Rabi model: fifth level of a sector

A doublet (σz = ±1, σ₊ = σ₋† = |↑⟩⟨↓|) couples to an untruncated oscillator a. In units of a's quantum,
H = a†a + 0.5σz + 0.4(a + a†)(σ₊ + σ₋).
Enclose the fifth-lowest eigenvalue E among the states that H connects to |0,↓⟩ (no quanta).

Bounds are rounded outwards (lower ones down, upper ones up). Gaps come from the printed numbers.

aσ₊ annihilates |0,↓⟩, and a†σ₊ and a†σ₋ alternately generate |0,↓⟩, |1,↑⟩, |2,↓⟩, |3,↑⟩, |4,↓⟩, …. In this chain d(n) = ⟨n|H|n⟩ and β(n) = ⟨n−1|H|n⟩², counting sites from 0.
|2j,↓⟩: d(2j) = 2j − 0.5, β(2j) = 0.16(2j).
|2j+1,↑⟩: d(2j+1) = (2j+1) + 0.5 = 2j + 1.5, β(2j+1) = 0.16(2j+1).
Thus d = −0.5, 1.5, 1.5, 3.5, 3.5, 5.5, 5.5, 7.5, … and β = 0, 0.16, 0.32, 0.48, 0.64, 0.8, 0.96, 1.12, ….

For any weight q > 0, a link can lower the energy by at most qψ(n)² + (β/q)ψ(n−1)², by a completed square. So H ≥ diag R, with R(n) = d(n) − q(n) − β(n+1)/q(n+1) and q(0) = 0. For the tail, q(2j) = 0.125(2j) and q(2j+1) = 0.25(2j+1) give
R(2j) = 2j − 0.5 − 0.125(2j) − 0.64 = 1.75j − 1.14,
R(2j+1) = 2j + 1.5 − 0.25(2j+1) − 1.28 = 1.5j − 0.03.
Beyond site 9, R(n) ≥ R(11) = 7.47 ≥ x = 4.036, so there the pivots of H − x, eliminated inwards by p(n) = d(n) − x − β(n+1)/p(n+1), are at least q(n). From q(10) = 1.25, rounding down:
p(9): 5.464 − 1.6/1.25 → 4.184
p(8): 3.464 − 1.44/4.184 → 3.119
p(7): 3.464 − 1.28/3.119 → 3.053
p(6): 1.464 − 1.12/3.053 → 1.097
p(5): 1.464 − 0.96/1.097 → 0.588
p(4): −0.536 − 0.8/0.588 → −1.897
p(3): −0.536 + 0.64/1.897 → −0.199
p(2): −2.536 + 0.48/0.199 → −0.124
p(1): −2.536 + 0.32/0.124 → 0.044
p(0): −4.536 − 0.16/0.044 → −8.173
With four negative pivots, Sylvester's law of inertia allows at most four levels below x, so E ≥ 4.036.

Cutting the chain after site 9 can only raise each level (Ritz). At x = 4.038, rounding up:
p(9): 5.462 → 5.462
p(8): 3.462 − 1.44/5.462 → 3.199
p(7): 3.462 − 1.28/3.199 → 3.062
p(6): 1.462 − 1.12/3.062 → 1.097
p(5): 1.462 − 0.96/1.097 → 0.587
p(4): −0.538 − 0.8/0.587 → −1.9
p(3): −0.538 + 0.64/1.9 → −0.201
p(2): −2.538 + 0.48/0.201 → −0.149
p(1): −2.538 + 0.32/0.149 → −0.39
p(0): −4.538 + 0.16/0.39 → −4.127
Five are negative, so E < 4.038.

Likewise, with more digits and enough sites to converge, for levels 1 to 6:
level | uncoupled | lower | upper
1 | −0.5 | −0.5834 | −0.5833
2 | 1.5 | 0.8693 | 0.8694
3 | 1.5 | 1.9318 | 1.9319
4 | 3.5 | 2.6917 | 2.6918
5 | 3.5 | 4.0367 | 4.0368
6 | 5.5 | 4.6401 | 4.6402
Levels 5 and 6 stay at least 0.603 apart.

Levels 4 to 6 have the mean spacing D ≈ 0.974. Each row is a separate certificate, whose pivots keep more digits than the worked ones.
last site kept | lower (pivots) | upper (chain cut there) | gap/D | time
4 | 2.97 (tail) | 4.40 | 1.5 | 3 ms
5 | 3.91 | 4.19 | 0.29 | 4 ms
7 | 4.010 | 4.044 | 0.035 | 4 ms
8 | 4.0357 | 4.0374 | 0.0017 | 5 ms
10 | 4.0367574 | 4.0367626 | 5.3e-6 | 4 ms
12 | 4.0367607273 | 4.0367607337 | 6.6e-9 | 2 ms
(tail): set by the least R further out.

The uncertified eigenvector's largest weights are 49% on |3,↑⟩, 20% on |5,↑⟩ and 16% on |6,↓⟩, with ⟨a†a⟩ ≈ 4.01 and ⟨σz⟩ ≈ 0.421.